Temple's bound for Li₂H₆¹¹⁺ as a piece of the square lattice

Nuclei 1–8, of charges 3, 1, 1, 1, 1, 1, 1, 3, are fixed in the xy plane at (0,0), (1,0), (1,1), (2,1), (2,2), (3,0), (3,1) and (4,0), in units of 0.6. An electron in ℝ³, at distances r₁, …, r₈ from them, has H = −½Δ − 3/r₁ − 1/r₂ − … − 1/r₇ − 3/r₈ in atomic units. We enclose its ground energy E from a trial function's mean ⟨H⟩ and variance σ².

Bounds are rounded outwards (lower ones down, upper ones up), and gaps come from the printed numbers. Each basis's ⟨H⟩ and Eckart's numerator are rounded up, and ρ and Eckart's denominator down.

The point group C₂v makes the sites within {1,8}, {2,6} and {3,7} equivalent. The distances, which the sums use unrounded, are
site | to 1 | to 2 | to 3 | to 4 | to 5 | to 6 | to 7 | to 8 | others' charge/distance, summed | ⟨H⟩ in its 1s orbital
1 | 0 | 0.6 | 0.849 | 1.34 | 1.70 | 1.8 | 1.90 | 2.4 | 6.51 | −10.9
2 | 0.6 | 0 | 0.6 | 0.849 | 1.34 | 1.2 | 1.34 | 1.8 | 11.8 | −8.19
3 | 0.849 | 0.6 | 0 | 0.6 | 0.849 | 1.34 | 1.2 | 1.90 | 11.2 | −8.12
4 | 1.34 | 0.849 | 0.6 | 0 | 0.6 | 0.849 | 0.6 | 1.34 | 11.8 | −8.41
5 | 1.70 | 1.34 | 0.849 | 0.6 | 0 | 1.34 | 0.849 | 1.70 | 9.05 | −7.39

The ground state has no node, so the group leaves it unchanged, and all trial functions below are invariant too. If ρ is at most the next level of that symmetry, then ⟨(H−E)(H−ρ)⟩ ≥ 0, so E ≥ ⟨H⟩ − σ²/(ρ − ⟨H⟩) once ⟨H⟩ < ρ. Birman–Schwinger with N Sturmian shells on each of the 8 sites and a bounded tail certifies these floors under the first three such levels:
N | lowest | second | third | time
2 | −18.4 | −13.6 | −11.9 | 60 ms
4 | −13.2 | −10.9 | −8.29 | 60 ms
6 | −12.2 | −10.2 | −7.94 | 0.2 s
8 | −12.1 | −9.97 | −7.86 | 0.4 s
12 | −11.96 | −9.855 | −7.826 | 5.0 s
So take ρ = −9.86.

As a first trial function u, add up
10e^(−6rᵢ²) for i = 1,8;
6e^(−6rᵢ²) for i = 2,6;
e^(−0.8rᵢ²) + 4e^(−6rᵢ²) for i = 3,7;
4e^(−0.8r₄²) + 5e^(−6r₄²);
−2e^(−0.8r₅²) + e^(−6r₅²).
With T = −½Δ and V = T − H, normalized u has ⟨T⟩ = 3.15, ⟨V⟩ = 14.80, ‖Tu‖² = 30.4, 2⟨Tu,Vu⟩ = 128.3 and ⟨V²⟩ = 248.7. So ⟨H⟩ is in [−11.65, −11.64] and σ² = ‖Hu‖² − ⟨H⟩² ≈ 30.4 − 128.3 + 248.7 − 135.7, from unrounded integrals, is at most 15.2, which gives E ≥ −11.65 − 15.2/1.78 ≥ −20.2.

Now give each site Gaussians with exponents 0.15×2.5ʲ, j = 0–31 for s, 1–10 for p, 1–6 for d and 2–4 for f, and keep their combinations of that symmetry; the interval integrals take 65 s. Temple uses the Ritz vector, and Lehmann's bound is Temple's maximized over the basis, which grows in j or in angular momentum, whichever gives the smaller σ². The split is the percentage of σ² within 0.05 of a site, from 0.05 to 0.5, and beyond 0.5 (uncertified).
basis | size | ⟨H⟩ | σ² ≤ | split | Temple | Lehmann | its gap/(−E)
s, j≤3 | 20 | −11.60 | 9.53 | 38/53/9 | −17.1 | −14.6 | 25%
s, j≤6 | 35 | −11.88 | 8.93 | 83/16/1 | −16.4 | −13.1 | 10%
s, j≤10 | 55 | −11.897 | 2.31 | 75/21/4 | −13.04 | −12.33 | 3.6%
s, j≤15 | 80 | −11.897 | 0.776 | 27/61/12 | −12.28 | −12.16 | 2.2%
sp, j≤15 | 160 | −11.9268 | 0.212 | 88/10/2 | −12.030 | −11.978 | 0.43%
sp, j≤20 | 185 | −11.9268 | 0.0441 | 44/46/10 | −11.949 | −11.946 | 0.16%
spd, j≤20 | 263 | −11.92740 | 0.0199 | 96/3/1 | −11.9371 | −11.9355 | 0.068%
spd, j≤25 | 288 | −11.92740 | 0.00293 | 69/23/8 | −11.9289 | −11.9287 | 0.011%
spd, j≤31 | 318 | −11.927401 | 0.00114 | 20/60/20 | −11.92796 | −11.92784 | 0.0037%
spdf, j≤31 | 366 | −11.927408 | 0.000564 | 29/58/13 | −11.92769 | −11.92765 | 0.0020%
In the last row Temple's bound is 0.000564/2.07 ≈ 0.00027 under ⟨H⟩, and beats the Sturmian floor −11.96.

Raising the top exponent from 1.4×10⁷ to 1.3×10⁹ divides σ² by 6.8 and lifts Temple's bound by 0.0082, while the unrounded ⟨H⟩ moves by less than 10⁻⁹. A missing cusp costs variance in proportion to (charge × ψ)² at the site. The best ψ has |ψ| = 1.4 at {1,8}, |ψ| = 0.80 at {2,6}, |ψ| = 0.65 at {3,7}, |ψ| = 0.72 at {4} and |ψ| = 0.26 at {5}, which, counting every site, predicts shares of 93%, 3%, 2%, 1% and <1%; within 0.05 of the sites, the row spd, j≤20 has 93%, 3%, 2%, 1% and <1%. In the row s, j≤6, Lehmann's vector cuts Temple's error, measured from −11.927408, 3.8-fold although only 67% of it is the wanted state; 33% is the last row's second Ritz state, at −9.80.

Leaving out some of the 366 functions moves the two unrounded bounds as follows:
left out | ⟨H⟩ rises by | Lehmann falls by
j>10 | 4.7×10⁻⁵ | 0.19
exponents up to 0.375 | 3.8×10⁻⁶ | 3.1×10⁻⁵
p | 0.00076 | 0.027
d | 0.00020 | 0.0051
f | 7.5×10⁻⁶ | 0.00019
those on {1,8} | 0.13 | 0.066
those on {2,6} | 0.0075 | 0.34
those on {3,7} | 0.0047 | 0.073
those on {4} | 0.0024 | 0.020
those on {5} | 0.00033 | 0.0064

The second level's floor from N = 2, −13.6, is under E itself and can't serve as ρ. With ρ = −10.9 from N = 4, Temple's last gap would be 0.00055 in place of 0.00027. Ignoring symmetry, ρ couldn't exceed the first excited level, about −11.381 (uncertified), which would widen the gap at least 3.7-fold. Lehmann's method with two levels under ρ = −7.83 gives E ≥ −11.92753. Its floor for the second level of this symmetry, with the second Ritz value, puts that level in [−9.80349, −9.80328], which is [2.12391, 2.12425] above E. By Eckart's inequality, at most (⟨H⟩ − E)/(ρ − E) ≤ 0.00013/2.06 ≤ 6.4×10⁻⁵ of the last Ritz vector's squared norm lies outside the true state. Altogether −11.92753 ≤ E ≤ −11.927408.